Stark shift of formyl chloride at 15 kV/cm

Treat formyl chloride (SMILES O=CCl) as a rigid rotor with principal axes a, b and c, ignoring nuclear spin. Its calculated dipole (B3LYP/def2-TZVPPD) is 0.38 D along the a axis and 1.81 D along the b axis. With no angular momentum about the field, a state is a function of the field's direction n = (x, y, z) in the frame (a, b, c). In GHz, with its rounded rotational constants, a coupling of 0.5034 per D·kV/cm and L = −i n×∇ on the unit sphere,

H = 78.9 L_x² + 6.06 L_y² + 5.63 L_z² − 2.9x − 13.7y.

Bound its lowest eigenvalue E, and how well 15 kV/cm orients the dipole. All claims are about this model, not about experiment.

Bounds, including derived ones and any figure marked "at least", are rounded outwards (lower ones down, upper ones up), and the field term's minimum is rounded down. Gaps and percentages come from the printed bounds.

The field term alone gives E ≥ −14.0036. To use the kinetic energy, take Barta's bound E ≥ min Hψ/ψ with ψ = exp(k·n). The linear part of this local energy is (11.69k_x − 2.9)x + (84.53k_y − 13.7)y, when k_z = 0, and the rest is −78.9(n×k)_x² − 6.06(n×k)_y² − 5.63(n×k)_z². Cancelling the linear part, with k ≈ (0.248, 0.162, 0), proves E ≥ −2.45. The better choice k = (0.2, 0.15, 0) has

Hψ/ψ ≈ −0.562x − 1.021y − 0.127x² + 0.338xy − 0.225y² − 2.018z².

Add 2.02(x² + y² + z² − 1), which is zero, and complete the squares:

1.893(x + 0.08921y − 0.1484)² + 1.78(y − 0.2726)² + 0.00235z² − 2.194.

Done in exact fractions, this gives E ≥ −2.20.

From above, k = (0.23, 0.16, 0) has |⟨n⟩| = coth 2|k| − 1/(2|k|) = 0.182989, with |k| = 0.280179, and energy (0.182989/0.280179)(5.845·0.23² + 42.265·0.16² − 2.9·0.23 − 13.7·0.16). Hence E ≤ −0.9586.

For a convergent ladder, keep the spherical harmonics up to J, and within the rest replace the field term by its minimum, about −14.0036. That lowers H and leaves only shell J + 1 coupled; higher shells lie above 5.63(J + 2)(J + 3) − 14.0036. At J = 0 the coupled levels solve E = −2.9²/[3(−2.31 − E)] − 13.7²/[3(70.53 − E)], the rest of shell 1 lies at 70.96, and the bound is the least of all these.

J | lower | Ritz (upper) | gap/|E| | time
0 | −3.5 | 0 | 363% | 6 ms
1 | −0.965 | −0.953 | 1.2% | 6 ms
2 | −0.963021 | −0.962984 | 0.0038% | 6 ms
3 | −0.96301416 | −0.96301407 | 9.3×10⁻⁶% | 7 ms

So the exponentials miss E by 128% from below and 0.46% from above, and the ladder passes them at J = 1 and J = 2. Second-order perturbation theory, −(2.9²/11.69 + 13.7²/84.53)/3 = −0.9799, is too low by at least 0.016. Harmonic libration about the field, with quanta 12.56 and 46.07, gives half their sum less 14.0036, or 15.3114, too high by at least 16. Taken alone, the dipole along a gives [−0.23632, −0.23631] and the dipole along b gives [−0.73779, −0.73778]; their sum is too low by at least 0.011.

E is concave in the field, and its slope against the relative field is −√(2.9² + 13.7²)⟨cos⟩, for the angle between dipole and field. At 14.85 and 15.15 kV/cm it is at least −0.94417 and −0.98205, against at most −0.96301 midway. So (−0.94417 + 0.96301)/0.01 ≤ √(2.9² + 13.7²)⟨cos⟩ ≤ (−0.96301 + 0.98205)/0.01, and for formyl chloride ⟨cos⟩ lies in [0.1345, 0.1360]. The last Ritz state has ⟨n⟩ = (0.153, 0.106, 0), uncertified, for a dipole along (0.207, 0.978, 0). The next eigenvalue of this H, 11.69 above E without a field, lies in [11.42556, 11.42557] by the last row's matrices, which is 12.3885 to 12.3886 above it.

Gaps and ratios use the printed bounds unless stated. Intermediate decimals and uncertified values are each rounded from full precision, but the libration estimate uses the printed ones. The comparisons with E use the table's best bounds, which are tighter than the worked exponentials'.